A strict-correlation bound on the ground state of three electrons hopping on 10 sites in a row

A finite lattice model has three spin-polarized electrons, at most one per site. The sites are at A 0, B 1, C 2, D 3, E 4, F 5, G 6, H 7, J 8, K 9. The Coulomb pair energy 60/r is rounded to w = 60, 30, 20, 15, 12, 10, 9, 8, 7 at distances r = 1, 2, 3, 4, 5, 6, 7, 8, 9. With n_i counting the particles on site i, the Hamiltonian is Ĥ = T + W, where W is the total repulsion and T hops with amplitude −t = −3 along the bonds AB, BC, CD, DE, EF, FG, GH, HJ, JK. E₀ is its lowest eigenvalue.

Bounds are rounded outwards (lower ones down, upper ones up). Gaps come from the printed numbers.

The pair energies are
   B  C  D  E  F  G  H  J  K
A 60 30 20 15 12 10  9  8  7
B    60 30 20 15 12 10  9  8
C       60 30 20 15 12 10  9
D          60 30 20 15 12 10
E             60 30 20 15 12
F                60 30 20 15
G                   60 30 20
H                      60 30
J                         60

Upper bounds. Without hopping, a best configuration (list of occupied sites) is AEK, with repulsion 15 + 7 + 12 = 34, so E₀ ≤ 34. A trial vector from diagonalizing 120 states gives E₀ ≤ 26.648, with ⟨n⟩ = A 0.79, B 0.20, C 0.01, D 0.08, E 0.42, F 0.42, G 0.08, H 0.01, J 0.20, K 0.79. Gaps are relative to the 7.352 that hopping gains.

Lower bounds. For any potential u, Ĥ = (T + Σ u_i n_i) + (W − Σ u_i n_i). The first part describes free fermions, and is at least the sum of its lowest filled levels, which are rounded down here. The second is classical, and is at least its minimum over the 120 configurations.
1. Take u = 0. The filled levels sum to −5.757 − 5.048 − 3.930 = −14.735. The classical minimum is 34, at AEK (tied with AFK). So E₀ ≥ 19.265 (gap 100%).
2. Take the mean field of the trial occupations, Σ_{j≠i} w_ij ⟨n_j⟩, rounded and shifted: u = (0, 41, 39, 39, 28, 28, 39, 39, 41, 0). The filled levels sum to −0.220 − 0.220 + 24.357 = 23.917. The classical minimum is 51 − 121 = −70, at BDJ (tied with BGJ). So E₀ ≥ −46.083 (gap 989%).
3. Maximize over u, which is Kohn–Sham theory with the strictly correlated functional, and round: u = (0, 4, 8, 4, 2, 2, 4, 8, 4, 0). The filled levels sum to −2.639 − 1.892 − 1.797 = −6.328. The classical minimum is 44 − 12 = 32, at ADH (tied with ADJ, AEJ, AEK, AFK, BFK, BGK and CGK). So E₀ ≥ 25.672 (gap 13%).

Before u is rounded, mixtures of the free ground states and of the classical minima share one density, A 0.69, B 0.27, C 0.04, D 0.11, E 0.39, F 0.39, G 0.11, H 0.04, J 0.27, K 0.69 (uncertified). The determinant of the filled levels is itself a trial state, with energy at most 28.0. The gap of 0.976 has two sources: the trial vector lies 0.373 above step 3's sum of levels and 0.603 above its classical minimum. Eight of the vector's likeliest configurations are
configuration | repulsion W | Σu | W − Σu above its minimum | probability
AEK | 15 + 7 + 12 = 34 | 2 | 0 | 0.260
AFK | 12 + 7 + 15 = 34 | 2 | 0 | 0.260
AEJ | 15 + 8 + 15 = 38 | 6 | 0 | 0.082
BFK | 15 + 8 + 15 = 38 | 6 | 0 | 0.082
AFJ | 12 + 8 + 20 = 40 | 6 | 2 | 0.054
BEK | 20 + 8 + 12 = 40 | 6 | 2 | 0.054
ADK | 20 + 7 + 10 = 37 | 4 | 1 | 0.049
AGK | 10 + 7 + 20 = 37 | 4 | 1 | 0.049

Changing the hopping, with u optimized anew and each gap relative to that hopping's gain:
t | E₀ ≥, with u = 0 | E₀ ≥, best u | E₀ ≤ | gap
1 | 29.0 | 32.201 | 32.361 | 9.8%
3 | 19.2 | 25.672 | 26.648 | 13%
10 | −15.2 | −5.33 | −1.44 | 11%
30 | −113.4 | −100.79 | −94.27 | 5.1%
100 | −457.2 | −443.11 | −434.50 | 1.8%